A two-dimensional donor in a disc with a magnetic field and a Robin wall: Temple and Lehmann bounds

In effective atomic units, H = ½(−i∇ + A)² − 1/r acts in the 2D continuum region r < 0.5, with ∂ψ/∂r = −½ψ at r = 0.5. The vector potential A_φ = 4r describes a uniform field B = 8. States go as e^(imφ). Enclose E, the lowest level with m = 0. Levels are counted within that sector.

Bounds, including intermediate ones, are rounded outwards (lower ones down, upper ones up). Gaps come from the printed numbers.

If E < ρ ≤ E₂, the second level, then (H − E)(H − ρ) ≥ 0. That gives Temple's E ≥ ⟨H⟩ − variance/(ρ − ⟨H⟩) whenever ⟨H⟩ < ρ. Here ½(m/r + A_φ)² = 8r². A polynomial with one node whose local energy Hψ/ψ is proved to exceed 22.8 shows that E₂ does too. Rounding down, take ρ = 22.

Put r = ½x and write the radial function as f(x). On 0 < x < 1,
  Hf = [−2x f″ − 2f′ − (2 − 2x³)f]/x.
The measure is x dx, and f needs f′(1) = −(1/4)f(1). In two dimensions ⟨H²⟩ diverges without the cusp f′(0) = −f(0), so that is imposed too. The first three basis functions are
  f₁ = 9 − 9x + 4x²,  Hf₁ = −14 − 8x + 18x² − 18x³ + 8x⁴
  f₂ = 13x² − 9x³,  Hf₂ = −104 + 136x + 18x² + 26x⁴ − 18x⁵
  f₃ = 17x³ − 13x⁴,  Hf₃ = −306x + 382x² + 26x³ + 34x⁵ − 26x⁶
i, j | ⟨fᵢ, fⱼ⟩ | ⟨fᵢ, Hfⱼ⟩ | ⟨Hfᵢ, Hfⱼ⟩
1, 1 | 781/60 | −2609/70 | 23221/210
1, 2 | 2803/420 | −2999/140 | 26729/2310
2, 2 | 817/168 | 591/28 | 908044/1155
1, 3 | 387/70 | −2287/126 | 16466/3465
2, 3 | 121/28 | 69143/2772 | 3215966/3465
3, 3 | 1409/360 | 15616/495 | 1358689/990

Alone, f₁ has ⟨H⟩ = −15654/5467 ≈ −2.8634 and variance 0.2961. Subtracting 0.2961/24.86 ≈ 0.0119 gives E ≥ −2.8753.
The 2×2 secular equation ε² − 20.2230ε − 66.3895 ≈ 0 has roots −2.8743 and 23.098 (rounded up), so E ≤ −2.8743. Lehmann's vector, which maximizes the Temple bound, is near
  f = 42f₁ + f₂ = 378 − 378x + 181x² − 9x³,
  Hf = −692 − 200x + 774x² − 756x³ + 362x⁴ − 18x⁵,
with ⟨H⟩ ≈ −2.87013 and variance 0.1279. Subtracting 0.1279/24.87 ≈ 0.00514 gives E ≥ −2.87527.
The 3×3 secular equation ε³ − 113.071ε² + 1793.46ε + 6113.83 ≈ 0 has roots −2.8747, 22.844 and 93.103 (rounded up), so E ≤ −2.8747. Lehmann's vector is near
  f = 187f₁ + 21f₂ − 8f₃ = 1683 − 1683x + 1021x² − 325x³ + 104x⁴,
  Hf = −4802 + 3808x + 688x² − 3574x³ + 2042x⁴ − 650x⁵ + 208x⁶,
with ⟨H⟩ ≈ −2.8746790 and variance 6.728e-4. Subtracting 6.728e-4/24.87 ≈ 0.0000271 gives E ≥ −2.8747061.

More polynomials close the gap, which is given relative to Δ = E₂ − E ≈ 25.7:
functions | Ritz upper | Temple with Ritz's vector | Lehmann lower | gap/Δ | seconds
1 | −2.863 | −2.876 | −2.876 | 5.1e-4 | 0.002
2 | −2.87433 | −2.87582 | −2.87524 | 3.5e-5 | 0.003
3 | −2.8747020 | −2.8747061 | −2.8747058 | 1.5e-7 | 0.004
4 | −2.8747024 | −2.8747038 | −2.8747038 | 5.4e-8 | 0.004

Local-energy bounds on the lowest level at five values of m:
m | lower | upper
1 | 10.391 | 10.392
0 | −2.875 | −2.874
−1 | 2.391 | 2.392
−2 | 11.043 | 11.044
−3 | 24.199 | 24.200
So E lies below every level of m = 1, −1, −2 and −3.